Ground-state bootstrap of three planar rotors with ferromagnetic coupling

The angles φⱼ have period 2π, and nⱼ = −i ∂/∂φⱼ has no cut-off. H = n₁² + n₂² + n₃² + V, with
  V = −cos(φ₁ − φ₃) − cos(φ₁ − φ₂) − cos(φ₂ − φ₃) − 6 cos 3φ₁ − 6 cos 3φ₂ − 6 cos 3φ₃.
Bound the ground energy E₀ on both sides.

Bounds are rounded outwards (lower ones down, upper ones up). Gaps and growth factors come from the printed numbers.

The ground state is invariant under (φ₁, φ₂, φ₃) → (−φ₁, −φ₂, −φ₃), (φ₂, φ₃) → (φ₃, φ₂) and (φ₁, φ₂) → (φ₂, φ₁). For an angle θ, write i[H, θ] = 2κm with [θ, m] = i, and V′ = i[m, V]. The stationarity of m sin tθ is the recursion 2κt⟨m cos tθ m⟩ = ⟨V′ sin tθ⟩ − ½κt³⟨cos tθ⟩. For instance, at t = 1:
  θ = 3φ₁: κ = 9, m = (1/3)n₁, V′ = (sin(φ₁ − φ₃) + sin(φ₁ − φ₂) + 18 sin 3φ₁)/3
    ⟨m cos θ m⟩ = (18 − 27⟨cos 3φ₁⟩ + ⟨cos(2φ₁ + φ₂)⟩ + ⟨cos(2φ₁ + φ₃)⟩ − ⟨cos(4φ₁ − φ₃)⟩ − ⟨cos(4φ₁ − φ₂)⟩ − 18⟨cos 6φ₁⟩)/108
  θ = φ₁ − φ₃: κ = 2, m = 0.5n₁ − 0.5n₃, V′ = sin(φ₁ − φ₃) + 0.5 sin(φ₁ − φ₂) + 0.5 sin(φ₂ − φ₃) + 9 sin 3φ₁ − 9 sin 3φ₃
    ⟨m cos θ m⟩ = (2 − 4⟨cos(φ₁ − φ₃)⟩ + ⟨cos(φ₁ − φ₂)⟩ + ⟨cos(φ₂ − φ₃)⟩ + 18⟨cos(2φ₁ + φ₃)⟩ + 18⟨cos(φ₁ + 2φ₃)⟩ − 2⟨cos(2φ₁ − 2φ₃)⟩ − ⟨cos(2φ₁ − φ₂ − φ₃)⟩ − ⟨cos(φ₁ + φ₂ − 2φ₃)⟩ − 18⟨cos(4φ₁ − φ₃)⟩ − 18⟨cos(φ₁ − 4φ₃)⟩)/16

For a real periodic F, H is the local energy ε = (H exp F)/exp F plus a positive form in the operators ∂ⱼ − ∂ⱼF. Take
  F = 0.2 cos(φ₁ − φ₃) + 0.2 cos(φ₁ − φ₂) + 0.2 cos(φ₂ − φ₃) + 0.4 cos 3φ₁ + 0.4 cos 3φ₂ + 0.4 cos 3φ₃
  ∂₁F = −0.2 sin(φ₁ − φ₃) − 0.2 sin(φ₁ − φ₂) − 1.2 sin 3φ₁
  ∂₂F = 0.2 sin(φ₁ − φ₂) − 0.2 sin(φ₂ − φ₃) − 1.2 sin 3φ₂
  ∂₃F = 0.2 sin(φ₁ − φ₃) + 0.2 sin(φ₂ − φ₃) − 1.2 sin 3φ₃
  ε = −2.28 − 0.64 cos(φ₁ − φ₃) − 0.64 cos(φ₁ − φ₂) − 0.64 cos(φ₂ − φ₃) − 2.4 cos 3φ₁ − 0.24 cos(2φ₁ + φ₂) − 0.24 cos(2φ₁ + φ₃) − 0.24 cos(φ₁ + 2φ₂) − 0.24 cos(φ₁ + 2φ₃) − 2.4 cos 3φ₂ − 0.24 cos(2φ₂ + φ₃) − 0.24 cos(φ₂ + 2φ₃) − 2.4 cos 3φ₃ + 0.04 cos(2φ₁ − 2φ₃) + 0.04 cos(2φ₁ − φ₂ − φ₃) + 0.04 cos(2φ₁ − 2φ₂) + 0.04 cos(φ₁ + φ₂ − 2φ₃) + 0.04 cos(φ₁ − 2φ₂ + φ₃) + 0.04 cos(2φ₂ − 2φ₃) + 0.24 cos(4φ₁ − φ₃) + 0.24 cos(4φ₁ − φ₂) + 0.24 cos(φ₁ − 4φ₃) + 0.24 cos(φ₁ − 4φ₂) + 0.24 cos(4φ₂ − φ₃) + 0.24 cos(φ₂ − 4φ₃) + 0.72 cos 6φ₁ + 0.72 cos 6φ₂ + 0.72 cos 6φ₃
A sum of squares proves ε ≥ −9.7, so E₀ ≥ −9.7.

At level L, an operator O combines products of up to L of V's exponentials, and of up to L − 1 with one nⱼ. Every state has ⟨O†O⟩ ≥ 0, and the ground state is stationary and has ⟨O†[H, O]⟩ ≥ 0 too. The least and greatest ⟨H⟩ that they allow bound E₀, by exactly checked semidefinite duals. The gap is from the lower bound to the best trial energy, relative to the energy gained from V, −E₀ ≈ 7.06.

L | operators | lower, from ⟨O†O⟩ alone | lower | upper | gap | seconds
1 | 16 | −9.54 | −8.72 | none | 0.23 | 0.2
2 | 118 | −7.18 | −7.106 | −0.99 | 0.0064 | 7

Trial states give E₀ ≤ −7.050 (a product state) and E₀ ≤ −7.061 (all |nⱼ| ≤ 13). With constraints left out at level 2:

restriction | lower | distance from the best trial energy grows by
no exponential multiplies an nⱼ | −7.34 | ×6.2
only multiples of one term's angle | −7.28 | ×4.9
no product of two exponentials | −7.44 | ×8.4
no new operator uses 3φ₁, 3φ₂ or 3φ₃ | −7.92 | ×19
no new operator uses φ₁ − φ₃, φ₁ − φ₂ or φ₂ − φ₃ | −7.37 | ×6.9

The constraints bound other means too. The last two columns are uncertified.

mean of | certified at level 2, with ⟨H⟩ ≤ the trial energy | an optimum of ⟨O†O⟩ ≥ 0 at level 1 | product state
cos(φ₁ − φ₂) | [0.801, 0.876] | 0.85 | 0.86
cos 3φ₁ | [0.552, 0.577] | 0.60 | 0.57
n₁² | [1.78, 1.96] | 1.27 | 1.90
n₁n₂ | [−0.053, −0.004] | −0.032 | 0 within 10⁻⁴

The harmonic approximation min V + ½Σω, with min V ≈ −21 and ω ≈ 10.39, 10.68, 10.68, gives −5.125, which is provably too high.